Which of these steps are valid? Checking proposed lower bounds for the ⁴S° energy of Ar¹¹⁺

In Ar¹¹⁺, N = 7 electrons move around a fixed nucleus of charge Z = 18. In atomic units their nonrelativistic Hamiltonian is H = Σ h_i + Σ 1/r_ij, with h = −½∇² − Z/r and the second sum over the 21 pairs. We bound E, the lowest energy with total spin S = 3/2, orbital angular momentum L = 0 and odd parity, in the continuum and not just in a basis set. H conserves those and the z components of S and L, so we fix them all. States and levels of H always mean those of this sector. Working is shown rounded, but the final bounds have been verified in interval arithmetic from the exact integrals. Bounds on E are rounded outwards, and other bounds may be too. Some working uses unrounded values, so its last digits may not match, and a number printed as zero may only be small.

Shells and pairs
The levels of h are −Z²/2n², which is −162 for the K shell (1s) and −40.5 for the L shell (2s and 2p). Call everything orthogonal to them external, or X. There h ≥ −Z²/18 = −18.0. The lowest occupation of the shells is K²L⁵, with a one-electron energy of −(13/8)Z² = −526.5. Its only ⁴S° term comes from the configuration 1s² 2s² 2p³. Call it Φ. Here are the hydrogenic pair states, with the mean number of pairs that Φ has in each.
pair | number | ⟨r₁₂⟩ | ⟨1/r₁₂⟩
1s² ¹S | 1 | 0.1215 | 11.25
1s2s ¹S | 1 | 0.3428 | 4.173
1s2s ³S | 3 | 0.3479 | 3.383
1s2p ¹P° | 3/2 | 0.2838 | 4.678
1s2p ³P° | 9/2 | 0.2990 | 4.063
2s² ¹S | 1 | 0.4703 | 2.707
2s2p ¹P° | 3/2 | 0.3737 | 3.445
2s2p ³P° | 9/2 | 0.4948 | 2.391
2p² ¹S | 0 | 0.3796 | 3.902
2p² ³P | 3 | 0.4010 | 2.953
2p² ¹D | 0 | 0.3924 | 3.333
The pairs 2s² ¹S and 2p² ¹S have the same symmetry. The element between them is 0.1049 for r₁₂.

The upper bound
Summed over the pairs, the repulsion is 11.25 + 4.173 + 3·3.383 + (3/2)·4.678 + (9/2)·4.063 + 2.707 + (3/2)·3.445 + (9/2)·2.391 + 3·2.953 = 78.4, so the hydrogenic state has the energy −448.1. With Z − q in place of Z in its orbitals, it has −(13/8)(Z² − q²) + 4.354(Z − q). That is least at q = 1.34, and gives E ≤ −451.0. Hydrogenic orbitals with the separate charges 17.7 for 1s, 16.3 for 2s and 15.1 for 2p, made orthogonal in order of n, give E ≤ −452.7.

A valid lower bound to start from
Bazley's inequality says that 1/r₁₂ ≥ Π(Π r₁₂ Π)⁻¹Π for any projector Π on pair states. For each pair we may choose Π according to where the other electrons are, since that commutes with everything that acts on the pair. Take Π to project on the KK, KL or LL pair states, whichever makes the number of K electrons 2. The resulting Hamiltonian conserves the occupation of the shells. With two K electrons, each pair within the K and L shells keeps a repulsion of 1/⟨r₁₂⟩. The exception is 2s² ¹S with 2p² ¹S, whose 2 × 2 matrix has to be inverted. That gives them 2.266 and 2.808, with −0.6261 between them. All other pairs keep nothing.

Φ keeps a repulsion of 8.229 + 2.917 + 3·2.875 + (3/2)·3.524 + (9/2)·3.345 + 2.266 + (3/2)·2.676 + (9/2)·2.021 + 3·2.494 = 63.0, which gives an energy of −463.5. Each other occupation that occurs in the sector has a floor under its energy.
occupation | one-electron energy ≥ | lowest term | repulsion kept | floor
K²L⁴X | −504.0 | 1s² 2s² 2p² with 1s² 2p⁴ ³P | 46.8 | −457.2
K²L³X² | −481.5 | 1s² 2s² 2p with 1s² 2p³ ²P° | 33.1 | −448.4
Of the remaining occupations that symmetry doesn't rule out, K²L²X³ has the lowest floor, −437.1.
So −463.6 ≤ E ≤ −452.7. Here, as exercises, are some proposals for other steps that a proof might take. We set them knowing the answers, and any of them may be wrong on purpose. An operator inequality has to hold in every state, so one test function can refute it, but only an argument can confirm it.

Proposal 1
Remove the angles, with 1/r₁₂ ≥ 0.6/√(r₁² + r₂²).
Check: The mean of 1/r₁₂ over directions is 1/max(r₁, r₂), which has the sum 81.8 in Φ. But the inequality has to hold in every direction. With the electrons on opposite sides at the same radius r, it needs 1/2r ≥ 0.6/(√2 r). That is the worst case, since r₁₂ ≤ r₁ + r₂ ≤ √2 √(r₁² + r₂²). So the step is valid, but it keeps less than 0.6·81.8 = 49.1 in Φ.

Proposal 2
For the pair state ψ = 1s2s ³S, use 1/r₁₂ ≥ w|ψ⟩⟨ψ| with w = 1/√(⟨r₁²⟩ + ⟨r₂²⟩), from the orbitals' mean square radii.
Check: Here w = 1/√(0.009259 + 0.1296) = 2.68. The sharpest test is the function f = r₁₂ψ, for which the left side is ⟨f|1/r₁₂|f⟩ = ⟨r₁₂⟩ = 0.348 and the right side is w⟨r₁₂⟩² = 0.325. So the step is valid, and follows from Bazley's inequality, which keeps 1/0.3479 = 2.87.

Proposal 3
The same floors, taken over all terms, show that the ground-state energy of Ar¹²⁺ is at least −439.3. Another electron only adds repulsion, so E is at least that too.
Check: It adds attraction as well. Our trial state has −452.7, which is lower, so the step is false. For ground states the inequality runs the other way, since the new electron can go to infinity.

Proposal 4
Turn a pair term into a one-electron term. If there are n L electrons, the number of pairs among them is at least 3.5n − 8.
Check: There are n(n − 1)/2 pairs. In Φ that is 10, against 9.5. Completing the square for any real n would need the constant 4²/2 = 8. But n is a whole number, and 3.5n − n(n − 1)/2 is then at most 8, which it reaches at n = 4. So the step is valid.

Proposal 5
Use Onsager's inequality, Σ 1/r_ij ≥ Σ (w∗σ)(r_i) − ½∫σ(w∗σ) − Nw(0)/2 for any charge σ, with w(r) = (1 − exp(−r/0.08))/r.
Check: This w is at most 1/r. The argument also needs the w-energy of the electrons minus σ to be nonnegative, so the Fourier transform of w must be nonnegative. Its transform is 4π/k² − 4π/(k² + 1/0.08²). So the step is valid. Its last term costs 7·12.5/2 = 43.8, where the whole repulsion of Φ is 78.4.

Proposal 6
Keep part of the repulsion in all the other pair states too. With ψ = 2s² ¹S, V = 1/r₁₂ and Q = 1 − |ψ⟩⟨ψ|, use V ≥ 2.13|ψ⟩⟨ψ| + 0.3QVQ.
Check: Bazley's loss Δ = 2.707 − 1/0.4703 = 0.581 is a Schur complement: it is what the coupling QVψ costs when all of QVQ is there to resist it. With only 0.7 of QVQ left, the cost is Δ/0.7 = 0.829, and it is reached by f = [1 + c(r₁₂ − ⟨r₁₂⟩)]ψ with c = 1/(0.7⟨r₁₂⟩) = 3.04. So ψ can keep up to 1.878, and the step is false.

Proposal 7
Use the screened 2p orbitals of charge 15.1, with projector p, in place of the hydrogenic ones. For l = 1, bound the one-electron operator by h ≥ −39.45p − 22(1 − p).
Check: In the screened orbital itself ⟨h⟩ = −39.45, so no harm shows there. But h couples it to other orbitals. Its squared overlap with the true 2p is [4·15.1·18/33.1²]⁵ = 0.9622. In the true orbital the left side is −40.50, and the right side is −39.45·0.9622 − 22·0.0378 = −38.79. So the step is false. To find a valid coefficient, note that h + 22 has one negative level with l = 1, and that the next level of h is −18.00. So the mean of its inverse in the screened orbital is at most G = −0.9622/18.50 + 0.0378/4.00 = −0.04256. Since that is negative, h + 22 ≥ p/G. Any coefficient of p up to −22 + 1/G = −45.50 is therefore valid.